Ising model on the stretched triangular lattice, with J₁, J₂ and J₃

The infinite stretched triangular lattice consists of the integer points (x, y) with x + y even, with metric R² = x² + 5y². Each site has a spin σ = ±1, and H = Σ J σᵢσⱼ, counting each pair once, with couplings labelled by symmetry class.

class | R² | example | pairs per site
1 | 4 | (0,0) to (2,0) | 1
2 | 6 | (0,0) to (1,1) | 2
3 | 14 | (0,0) to (3,1) | 2

Bound the ground-state energy per site, E₀, for (J₁, J₂, J₃) = (3, 1, −1), (3, 1, 2) and (6, −1, 1).

With spatial averages C = ⟨σᵢσⱼ⟩, the energy per site is E = J₁C₁ + 2J₂C₂ + 2J₃C₃. An inequality that holds in every state of a small cluster can be averaged over all the cluster's symmetry images. That makes it a linear constraint on these moments in any configuration, periodic or not. Below, a, b, c, … are the values on a cluster's sites, in order, and brackets give the classes of their pairs. Each step adds a constraint that the last optimum violates, and minimizes E again. The steps were picked from a wider search, with the final certificate known.

For (3, 1, −1), E = 3C₁ + 2C₂ − 2C₃. Term by term, E ≥ −7 at the moments (C₁, C₂, C₃) = (−1, −1, 1).
On the triangle a (0,0), b (2,0), c (1,1) [ab in class 1; ac, bc in 2], ⟨(a+b+c)²⟩ = 3 + 2C₁ + 4C₂ ≥ 1, as the sum is odd, so L₁ = 1 + C₁ + 2C₂ ≥ 0. It was −2 at the last optimum; now linear programming gives E ≥ −5 at (−1, 0, 1).
On the triangle a (−2,0), b (0,0), c (1,1) [ab in 1; bc in 2; ac in 3], (a+b−c)² ≥ 1 gives L₂ = 1 + C₁ − C₂ − C₃ ≥ 0. It was −1; now E ≥ −11/3 at (−1/3, −1/3, 1).
The certificate is E + 11/3 = (5/3)L₁ + (4/3)L₂ + (2/3)(1 − C₃), in which no term is negative. From above, a search of periodic cells suggests σ = +1 only where x ≡ 0 mod 3 (3-site cell). Per cell 2 of 3, 4 of 6 and 0 of 6 pairs are antiparallel, which matches the optimum, so E₀ = −11/3.
Relative to the ordering energy (a uniformly random configuration’s energy minus this one’s), 11/3, the gap went 91%, 36%, 0, and dropping one constraint reopens it to 91% (L₁) or 36% (L₂). For general couplings the multipliers are (J₁ + 2J₂)/3 on L₁, (2J₁ − 2J₂)/3 on L₂ and (2J₂ − 2J₁ − 6J₃)/3 on (1 − C₃). Varying J₂ alone, the proof holds for 0 ≤ J₂ ≤ 3. Below 0 the structure is beaten by σ = −1 only where x − y ≡ 0 mod 4 (2-site cell), with moments (−1, 0, 0).

For (3, 1, 2), E = 3C₁ + 2C₂ + 4C₃. With L₁ and L₂, E ≥ −7 at (−1, 0, −1).
On the sites of L₂, (a+b+c)² ≥ 1 gives L₃ = 1 + C₁ + C₂ + C₃ ≥ 0. It was −1; now E ≥ −5 at (−1, 1, −1).
On the sites of L₁, (a+b−c)² ≥ 1 gives L₄ = 1 + C₁ − 2C₂ ≥ 0. It was −2; now E ≥ −13/3 at (−1/3, 1/3, −1).
The certificate is E + 13/3 = (8/3)L₃ + (1/3)L₄ + (4/3)(1 + C₃). Take σ = −1 only where x ≡ 0, 1, 2 mod 6 (6-site cell). Per cell 4 of 6, 4 of 12 and 12 of 12 pairs are antiparallel, which matches the optimum, so E₀ = −13/3.
Relative to the ordering energy, 13/3, the gap went 62%, 15%, 0, and dropping one constraint reopens it to 62% (L₃) or 15% (L₄). The simpler choice of σ = −1 only where x − y ≡ 0 mod 4 (2-site cell) has moments (−1, 0, 0), so the certificate's nonzero term is 1 + C₃ = 1, and it lies (4/3)·1 = 4/3 above the lower bound.

For (6, −1, 1), E = 6C₁ − 2C₂ + 2C₃. With L₁ to L₄, E ≥ −6 at (−1, 0, 0).
The certificate is E + 6 = 2L₃ + 2L₄ + 2(1 + C₁). Take σ = −1 only where x − y ≡ 0 mod 4 (2-site cell). Per cell 2 of 2, 2 of 4 and 2 of 4 pairs are antiparallel, which matches the optimum, so E₀ = −6.
Relative to the ordering energy, 6, dropping one constraint reopens the gap to 33% (L₃) or 67% (L₄). For general couplings the multipliers are 2J₃ on L₃, J₃ − J₂ on L₄ and J₁ + J₂ − 3J₃ on (1 + C₁). Varying J₃ alone, the proof holds for 0 ≤ J₃ ≤ 5/3. Above 5/3 the structure is beaten by σ = −1 only where x ≡ 0, 1, 2 mod 6 (6-site cell), with moments (−1/3, 1/3, −1).

The searches whose results were kept took 0.4 s.